A donor in a parabolic wire and a transverse magnetic field

The confinement has ω_x = 1 and ω_z = 1, and B = 1 lies along z. In effective atomic units and without spin, H = ½(p + A)² + ½x² + ½z² − 1/r, with A = (0, x, 0). Enclose E, the second level with even parity under (x, y) → (−x, −y) and even parity under z → −z, in the 3D continuum.

Bounds, including intermediate ones, are rounded outwards (lower ones down, upper ones up). Gaps and percentages come from the printed numbers.

Expanded, H = H₀ − 1/r with H₀ = ½p² + x² + ½z² + x p_y. Its normal modes have Ω⁴ − 2Ω² = 0, or Ω = 0 and 1.414; Ω = 1 along z. So its spectrum in the sector starts at E₀ ≈ 1.207.

Giving 0.2p² to the attraction puts its level n = 2 at −0.125/0.4. Then H₀ − 0.2p² has Ω⁴ − 1.2Ω² = 0, or Ω = 0 and 1.0954; Ω = 0.77460 along z, so it's at least 0.9350. Together, E ≥ 0.6225.

To prove E ≥ ε, show that H − ε has at most one negative eigenvalue. For a share t of the kinetic energy, write H − ε = [t(p² + λ²)/2 − 1/r] + W. The bracket is diagonal in the Sturmians, which are Coulomb functions with the common exponent λ and ⟨1/r⟩ = 1. Its entries are tλn − 1, with n = radial nodes + ℓ + 1, so only the first few are negative. If W ≥ 0, then W ≥ WP(PWP)⁻¹PW for any projector P (Aronszajn), and with P on a few Sturmians that leaves a finite matrix. For one function φ, with w = ⟨s, Wφ⟩ on each Sturmian s, the determinant changes sign, so that one negative eigenvalue is lifted, if ⟨φ, Wφ⟩ + Σw²/(tλn − 1) < 0. Sturmians left out of a table have w = 0.

Take t = 0.2, λ = 2 and ε = 0.67. Then H₀ − 0.1p² has Ω⁴ − 1.6Ω² = 0, or Ω = 0 and 1.2649; Ω = 0.89443 along z, so it's at least 1.0796. That is at least ε + tλ²/2 = 1.07, so W ≥ 0. For the single Sturmian φ with nℓ, m = 2s, 0,
  Wφ = [3.2/r − 2.67 + x² + ½z² + x p_y]φ.
The table has each operator's element between s and φ at λ = 1. By scaling, w is their sum with the weights −2.67/2 = −1.335, 1/2³ = 0.125, 0.5/2³ = 0.0625 and 1/2 = 0.5, plus 3.2 for s = φ.
s (nℓ, m) | overlap | x² | z² | x p_y | w | tλn − 1 | w²/(tλn − 1)
1s, 0 | −√2/2 | −3√2/2 | −3√2/2 | 0 | 0.5462 | −0.6 | −0.4972
2s, 0 | 2 | 7 | 7 | 0 | 1.843 | −0.2 | −16.98
3s, 0 | −√6/2 | −4√6 | −4√6 | 0 | −0.2021 | 0.2 | 0.2042
3d, 2 | 0 | −15√2/4 | 0 | −√2/2 | −1.016 | 0.2 | 5.161
3d, 0 | 0 | 5√3/2 | −5√3 | 0 | 0 | 0.2 | 0
3d, −2 | 0 | −15√2/4 | 0 | √2/2 | −0.3094 | 0.2 | 0.4786
4s, 0 | 0 | 9√2/2 | 9√2/2 | 0 | 1.193 | 0.6 | 2.372
4d, 2 | 0 | 3√3 | 0 | √3/2 | 1.083 | 0.6 | 1.955
4d, 0 | 0 | −3√2 | 6√2 | 0 | 0 | 0.6 | 0
4d, −2 | 0 | 3√3 | 0 | −√3/2 | 0.2165 | 0.6 | 0.07812
5s, 0 | 0 | −√10/2 | −√10/2 | 0 | −0.2965 | 1 | 0.08791
5d, 2 | 0 | −√42/4 | 0 | 0 | −0.2025 | 1 | 0.04101
5d, 0 | 0 | √7/2 | −√7 | 0 | 0 | 1 | 0
5d, −2 | 0 | −√42/4 | 0 | 0 | −0.2025 | 1 | 0.04101
The last column and ⟨φ, Wφ⟩ = 1.843 add up to −5.2 < 0. That lifts one of the two negative eigenvalues, so E ≥ 0.67.

Now P takes all Sturmians with n ≤ N. The upper bound is Rayleigh–Ritz's in the same shells, with its own λ, and both are checked in interval arithmetic.
N | functions | λ | t | lower | upper | gap/binding | seconds, given λ
2 | 2 | 1.7 | 0.21 | 0.76 | 3.2 | 9.7 | 0.01
3 | 6 | 1.3 | 0.26 | 0.81 | 1.51 | 2.8 | 0.01
5 | 19 | 1.5 | 0.19 | 0.872 | 1.14 | 1.1 | 0.02
7 | 44 | 2 | 0.115 | 0.901 | 1.025 | 0.49 | 0.03
10 | 110 | 2 | 0.104 | 0.934 | 0.984 | 0.20 | 0.1
14 | 280 | 2.5 | 0.07 | 0.945 | 0.961 | 0.064 | 0.3
17 | 489 | 3 | 0.0504 | 0.9494 | 0.9558 | 0.025 | 2
With E₀ ≈ 1.20711, the binding energy obeys 0.2513 ≤ E₀ − E ≤ 0.2578, and relative gaps use its lower end. The earlier lower bounds fall short of the best upper one by 133% (shared kinetic energy) and 114% (one-function projection).

Keeping only the lowest angular momenta, at N = 14 and the same λ, with t searched afresh:
max ℓ | its weight in ψ at N = 17 (uncertified) | lower | upper
0 | 0.1951 | 0.68 | 2.6
2 | 0.5574 | 0.85 | 1.24
4 | 0.1692 | 0.911 | 1.09
6 | 0.0536 | 0.933 | 1.014
8 | 0.0170 | 0.939 | 0.982

The best Ritz function's moments (uncertified) are ⟨1/r⟩ ≈ 0.403, ⟨x²⟩ ≈ 0.454, ⟨y²⟩ ≈ 9.56, ⟨z²⟩ ≈ 0.484 and ⟨L_z⟩ ≈ −0.0359.

Other levels, bounded the same way:
sector | level | lower | upper | level − E ≥ | ≤
even m, odd in z | 1 | 1.54571 | 1.54586 | 0.58991 | 0.59646
odd m, even in z | 1 | 0.7706 | 0.7724 | −0.1852 | −0.1770
odd m, odd in z | 1 | 1.8619 | 1.8676 | 0.9061 | 0.9182
even m, even in z | 1 | 0.07673 | 0.07675 | −0.87907 | −0.87265